Six quantum particles joined as a network of 9 bonds: bounds from springs

Six distinguishable particles of mass 1 move in the three-dimensional continuum at zero total momentum. They are bonded along 12, 14, 15, 16, 23, 26, 34, 45, 46, and H = Σpᵢ²/2mᵢ + Σ_bonds v(r), with ħ = 1. Bound the ground-state energy E for v = −1/r and v = r.

Bounds are rounded outwards (lower ones down, upper ones up), and the constants in their formulas in the safe direction. Percentages come from the printed numbers.

If the kinetic energy is at least Σap², with each p conjugate to its bond, then E is at least the sum of the lowest levels e(a) of ap² + v. The naive split divides each particle's 1/2m equally among its bonds. Any springs kr²/2 on the bonds give a split that wastes nothing: if their ground state has ⟨r²⟩ = (3/2)D on a bond, then a = kD²/2 and p = Σₗ⟨rₗ·r⟩pₗ/⟨r²⟩ (optimized Hall–Post). In the tables D, a and e are rounded down in turn, and sums count each bond of a row. For k = 1 the normal modes' z = ω² solve z⁵ − 18z⁴ + 124z³ − 406z² + 628z − 366 = 0, and are 1.61, 2.30, 3.64, 4.86, 5.59, so Σω = ΣD ≈ 9.262.
bonds | naive a | D | a
12 | 1/8 + 1/6 = 7/24 | 0.996619 | 0.496624
14 | 1/8 + 1/8 = 1/4 | 0.914206 | 0.417886
15 | 1/8 + 1/4 = 3/8 | 1.070700 | 0.573199
16 | 1/8 + 1/6 = 7/24 | 0.964297 | 0.464934
23 | 1/6 + 1/4 = 5/12 | 1.126405 | 0.634394
26 | 1/6 + 1/6 = 1/3 | 1.028335 | 0.528736
34 | 1/4 + 1/8 = 3/8 | 1.103022 | 0.608328
45 | 1/8 + 1/4 = 3/8 | 1.070130 | 0.572589
46 | 1/8 + 1/6 = 7/24 | 0.988287 | 0.488355

For v = −1/r, scaling gives e(a) = −0.25/a. The best springs obey k ∝ 1/D^(3/2), solved by iteration (0.04 s) and rounded.
bond | naive e | e at k = 1 | tuned k | D | a | e
12 | −0.8572 | −0.5034 | 0.83 | 1.1105 | 0.5117 | −0.4886
14 | −1.0000 | −0.5983 | 1 | 0.9816 | 0.4817 | −0.5190
15 | −0.6667 | −0.4362 | 0.69 | 1.2537 | 0.5422 | −0.4611
16 | −0.8572 | −0.5378 | 0.94 | 1.0215 | 0.4904 | −0.5098
23 | −0.6000 | −0.3941 | 0.56 | 1.4395 | 0.5802 | −0.4309
26 | −0.7500 | −0.4729 | 0.79 | 1.1518 | 0.5240 | −0.4771
34 | −0.6667 | −0.4110 | 0.6 | 1.3845 | 0.5750 | −0.4348
45 | −0.6667 | −0.4367 | 0.69 | 1.2600 | 0.5477 | −0.4565
46 | −0.8572 | −0.5120 | 0.88 | 1.0692 | 0.5030 | −0.4971
Summing over bonds gives E ≥ −6.9217 (naive), −4.3024 (k = 1) and −4.2749 (tuned k). Parabolas α + 0.0981 kr²/2 that touch v lie above it, so envelope theory gives Σα + (3/2)Σω ≤ −5.6984 + 12.1290 × √0.0981, and E ≤ −1.8994. A Gaussian with variances sD has ⟨H⟩ ≤ 3.0323/s − 6.6333/√s, so E ≤ −3.6276 at s = 0.836. Write it as exp(−ρ²/4s). Any function of this hyperradius ρ sees at most −0.80862∇² − 24.380/ρ in 15 dimensions, the operator that reproduces those terms, so E ≤ −3.7503. A sum of 50 Gaussians reaches −3.9676 (11 s).
Thus −4.2749 ≤ E ≤ −3.9676. Relative to the best upper bound, the three splits fall short by 74%, 8.4% and 7.7%, and the envelope misses by 52%. Tuning the springs closes 8% of the gap left at k = 1.

For v = r, scaling gives e(a) ≥ 2.3381 a^(1/3). The best springs obey k ∝ 1/√D, solved by iteration (0.05 s) and rounded.
bond | naive e | e at k = 1 | tuned k | D | a | e
12 | 1.550 | 1.85156 | 0.95 | 1.024893 | 0.498942 | 1.85444
14 | 1.472 | 1.74803 | 1 | 0.931907 | 0.434225 | 1.77052
15 | 1.686 | 1.94221 | 0.92 | 1.111383 | 0.568179 | 1.93653
16 | 1.550 | 1.81131 | 0.97 | 0.983005 | 0.468654 | 1.81613
23 | 1.746 | 2.00901 | 0.89 | 1.185412 | 0.625314 | 1.99938
26 | 1.621 | 1.89064 | 0.94 | 1.059441 | 0.527535 | 1.88920
34 | 1.686 | 1.98111 | 0.9 | 1.156815 | 0.602199 | 1.97443
45 | 1.686 | 1.94152 | 0.91 | 1.114047 | 0.564700 | 1.93257
46 | 1.550 | 1.84123 | 0.96 | 1.011188 | 0.490800 | 1.84429
Summing over bonds gives E ≥ 14.547 (naive), 17.01662 (k = 1) and 17.01749 (tuned k). Parabolas α + 0.8 kr²/2 that touch v lie above it, so envelope theory gives Σα + (3/2)Σω ≤ 6.007 + 13.438 × √0.8, and E ≤ 18.027. A Gaussian with variances sD has ⟨H⟩ ≤ 3.3593/s + 14.806 √s, so E ≤ 17.067 at s = 0.591. Functions of its hyperradius see at most −0.89582∇² + 3.8871 ρ in 15 dimensions, so E ≤ 17.054. A sum of 50 Gaussians reaches 17.037 (14 s).
Thus 17.01749 ≤ E ≤ 17.037. Relative to the best upper bound, the three splits fall short by 15%, 0.12% and 0.11%, and the envelope misses by 5.8%. Tuning the springs closes 4% of the gap left at k = 1.